Bounding H² instead of H: eight Majorana fermions with eight couplings

The γᵢ are Hermitian, with γᵢγⱼ + γⱼγᵢ = 2δᵢⱼ, and act on 16 states, of both fermion parities. A string is a Hermitian product such as iγ₁γ₂, and squares to 1. Enclose the lowest eigenvalue E₀ of
  (a) H = −iγ₁γ₆ − iγ₂γ₆ + iγ₂γ₈ − γ₁γ₂γ₄γ₆ − γ₁γ₂γ₄γ₇ − γ₁γ₂γ₅γ₇ − γ₁γ₄γ₆γ₇ − γ₃γ₄γ₇γ₈
  (b) H = iγ₁γ₆ − 2iγ₂γ₆ − iγ₂γ₈ + 2γ₁γ₂γ₄γ₆ − γ₁γ₂γ₄γ₇ + 2γ₁γ₂γ₅γ₇ + 3γ₁γ₄γ₆γ₇ + γ₃γ₄γ₇γ₈

Bounds are rounded outwards (lower ones down, upper ones up). Percentages come from the rounded numbers as printed.

(a) A sum Σ aP of mutually anticommuting strings squares to Σ a², so it is at least −√(Σ a²). Splitting the terms into such groups,
  −iγ₁γ₆ − iγ₂γ₆ − γ₁γ₂γ₄γ₇ − γ₁γ₂γ₅γ₇ ≥ −√(1 + 1 + 1 + 1) = −2
  −γ₁γ₂γ₄γ₆ + iγ₂γ₈ − γ₃γ₄γ₇γ₈ ≥ −√(1 + 1 + 1) = −√3
  −γ₁γ₄γ₆γ₇ ≥ −1
and E₀ ≥ −3 − √3 ≥ −4.7321.

In H², only commuting pairs leave cross terms:
  2(−iγ₁γ₆)(iγ₂γ₈) = −2γ₁γ₂γ₆γ₈
  2(−iγ₁γ₆)(−γ₁γ₂γ₄γ₆) = −2iγ₂γ₄
  2(−iγ₁γ₆)(−γ₁γ₄γ₆γ₇) = 2iγ₄γ₇
  2(−iγ₁γ₆)(−γ₃γ₄γ₇γ₈) = 2iγ₁γ₃γ₄γ₆γ₇γ₈
  2(−iγ₂γ₆)(−γ₁γ₂γ₄γ₆) = 2iγ₁γ₄
  2(−iγ₂γ₆)(−γ₃γ₄γ₇γ₈) = 2iγ₂γ₃γ₄γ₆γ₇γ₈
  2(iγ₂γ₈)(−γ₁γ₄γ₆γ₇) = 2iγ₁γ₂γ₄γ₆γ₇γ₈
  2(−γ₁γ₂γ₄γ₆)(−γ₁γ₂γ₅γ₇) = 2γ₄γ₅γ₆γ₇
  2(−γ₁γ₂γ₄γ₇)(−γ₃γ₄γ₇γ₈) = −2γ₁γ₂γ₃γ₈
  2(−γ₁γ₂γ₅γ₇)(−γ₁γ₄γ₆γ₇) = 2γ₂γ₄γ₅γ₆
  2(−γ₁γ₄γ₆γ₇)(−γ₃γ₄γ₇γ₈) = −2γ₁γ₃γ₆γ₈
So H² = 8 − 2γ₁γ₂γ₆γ₈ − 2iγ₂γ₄ + 2iγ₄γ₇ + 2iγ₁γ₃γ₄γ₆γ₇γ₈ + 2iγ₁γ₄ + 2iγ₂γ₃γ₄γ₆γ₇γ₈ + 2iγ₁γ₂γ₄γ₆γ₇γ₈ + 2γ₄γ₅γ₆γ₇ − 2γ₁γ₂γ₃γ₈ + 2γ₂γ₄γ₅γ₆ − 2γ₁γ₃γ₆γ₈.

Grouping again,
  2iγ₁γ₄ + 2iγ₄γ₇ ≤ √(4 + 4) = 2√2
  −2iγ₂γ₄ + 2γ₄γ₅γ₆γ₇ − 2γ₁γ₂γ₆γ₈ + 2iγ₁γ₃γ₄γ₆γ₇γ₈ ≤ √(4 + 4 + 4 + 4) = 4
  2γ₂γ₄γ₅γ₆ − 2γ₁γ₂γ₃γ₈ − 2γ₁γ₃γ₆γ₈ + 2iγ₁γ₂γ₄γ₆γ₇γ₈ + 2iγ₂γ₃γ₄γ₆γ₇γ₈ ≤ √(4 + 4 + 4 + 4 + 4) = 2√5
Thus H² ≤ 12 + 2√2 + 2√5 and E₀ ≥ −4.3933.

For an upper bound, start from the uniform mixture with iγ₁γ₆ = iγ₄γ₇ = 1, iγ₃γ₈ = −1. With c = cos θ and s = sin θ, U = exp(iθG/2) has U†PU = cP + i·sPG if P anticommutes with G. Apply U in turn for
  G = γ₂γ₃γ₄γ₇, c₁ = 21/29, s₁ = 20/29
  G = iγ₂γ₇, c₂ = 12/13, s₂ = −5/13
  G = γ₂γ₅γ₆γ₇, c₃ = 12/13, s₃ = 5/13
  G = iγ₁γ₂, c₄ = 12/13, s₄ = 5/13
Only products of the fixed strings have nonzero means in the starting state, so ⟨iγ₁γ₆⟩ = c₃c₄ = 144/169, ⟨iγ₂γ₆⟩ = c₃s₄ = 60/169, ⟨iγ₂γ₈⟩ = −s₁c₂c₃c₄ = −34560/63713, ⟨γ₁γ₂γ₄γ₆⟩ = −s₂ = 5/13, ⟨γ₁γ₂γ₄γ₇⟩ = 0, ⟨γ₁γ₂γ₅γ₇⟩ = s₃ = 5/13, ⟨γ₁γ₄γ₆γ₇⟩ = c₂c₄ = 144/169, ⟨γ₃γ₄γ₇γ₈⟩ = c₁c₂c₃ = 3024/4901. This gives ⟨H⟩ = −144/169 − 60/169 − 34560/63713 − 5/13 − 5/13 − 144/169 − 3024/4901 ≤ −3.9878.

Hence −4.3933 ≤ E₀ ≤ −3.9878, a gap of 10% of the trial energy's depth below the spectrum's mean (at 0). Numerically (uncertified) E₀ ≈ −4.2384, so the upper bound has 62% of the slack.

(b) Grouping the terms,
  iγ₁γ₆ − 2iγ₂γ₆ + 2γ₁γ₂γ₅γ₇ ≥ −√(1 + 4 + 4) = −3
  2γ₁γ₂γ₄γ₆ − γ₁γ₂γ₄γ₇ + 3γ₁γ₄γ₆γ₇ ≥ −√(4 + 1 + 9) = −√14
  −iγ₂γ₈ + γ₃γ₄γ₇γ₈ ≥ −√(1 + 1) = −√2
and E₀ ≥ −3 − √2 − √14 ≥ −8.1559.

The cross terms are
  2(iγ₁γ₆)(−iγ₂γ₈) = −2γ₁γ₂γ₆γ₈
  2(iγ₁γ₆)(2γ₁γ₂γ₄γ₆) = −4iγ₂γ₄
  2(iγ₁γ₆)(3γ₁γ₄γ₆γ₇) = 6iγ₄γ₇
  2(iγ₁γ₆)(γ₃γ₄γ₇γ₈) = 2iγ₁γ₃γ₄γ₆γ₇γ₈
  2(−2iγ₂γ₆)(2γ₁γ₂γ₄γ₆) = −8iγ₁γ₄
  2(−2iγ₂γ₆)(γ₃γ₄γ₇γ₈) = −4iγ₂γ₃γ₄γ₆γ₇γ₈
  2(−iγ₂γ₈)(3γ₁γ₄γ₆γ₇) = 6iγ₁γ₂γ₄γ₆γ₇γ₈
  2(2γ₁γ₂γ₄γ₆)(2γ₁γ₂γ₅γ₇) = 8γ₄γ₅γ₆γ₇
  2(−γ₁γ₂γ₄γ₇)(γ₃γ₄γ₇γ₈) = 2γ₁γ₂γ₃γ₈
  2(2γ₁γ₂γ₅γ₇)(3γ₁γ₄γ₆γ₇) = 12γ₂γ₄γ₅γ₆
  2(3γ₁γ₄γ₆γ₇)(γ₃γ₄γ₇γ₈) = −6γ₁γ₃γ₆γ₈
So H² = 25 − 2γ₁γ₂γ₆γ₈ − 4iγ₂γ₄ + 6iγ₄γ₇ + 2iγ₁γ₃γ₄γ₆γ₇γ₈ − 8iγ₁γ₄ − 4iγ₂γ₃γ₄γ₆γ₇γ₈ + 6iγ₁γ₂γ₄γ₆γ₇γ₈ + 8γ₄γ₅γ₆γ₇ + 2γ₁γ₂γ₃γ₈ + 12γ₂γ₄γ₅γ₆ − 6γ₁γ₃γ₆γ₈.

Grouping again,
  −8iγ₁γ₄ − 4iγ₂γ₄ + 6iγ₄γ₇ ≤ √(64 + 16 + 36) = 2√29
  12γ₂γ₄γ₅γ₆ + 8γ₄γ₅γ₆γ₇ − 6γ₁γ₃γ₆γ₈ + 6iγ₁γ₂γ₄γ₆γ₇γ₈ − 4iγ₂γ₃γ₄γ₆γ₇γ₈ ≤ √(144 + 64 + 36 + 36 + 16) = 2√74
  2γ₁γ₂γ₃γ₈ − 2γ₁γ₂γ₆γ₈ + 2iγ₁γ₃γ₄γ₆γ₇γ₈ ≤ √(4 + 4 + 4) = 2√3
Thus H² ≤ 25 + 2√3 + 2√29 + 2√74 and E₀ ≥ −7.5126.

For an upper bound, start from the uniform mixture with γ₁γ₂γ₅γ₇ = γ₁γ₄γ₆γ₇ = −1. Apply U in turn for
  G = iγ₂γ₇, c₁ = 4/5, s₁ = −3/5
  G = γ₁γ₅γ₆γ₇, c₂ = 12/13, s₂ = −5/13
  G = γ₂γ₅γ₆γ₇, c₃ = 12/13, s₃ = −5/13
  G = γ₁γ₅γ₇γ₈, c₄ = 24/25, s₄ = 7/25
Then ⟨iγ₁γ₆⟩ = c₂s₃c₄ = −288/845, ⟨iγ₂γ₆⟩ = −s₂ = 5/13, ⟨iγ₂γ₈⟩ = c₂c₃s₄ = 1008/4225, ⟨γ₁γ₂γ₄γ₆⟩ = s₁c₄ = −72/125, ⟨γ₁γ₂γ₄γ₇⟩ = ⟨γ₃γ₄γ₇γ₈⟩ = 0, ⟨γ₁γ₂γ₅γ₇⟩ = −c₂c₃c₄ = −3456/4225, ⟨γ₁γ₄γ₆γ₇⟩ = −c₁c₂ = −48/65. This gives ⟨H⟩ = −288/845 − 2·(5/13) − 1008/4225 + 2·(−72/125) + 2·(−3456/4225) + 3·(−48/65) = −6.352.

Hence −7.5126 ≤ E₀ ≤ −6.352, a gap of 18% of the trial energy's depth below the spectrum's mean (at 0). Numerically E₀ ≈ −7.1900, so the upper bound has 72% of the slack.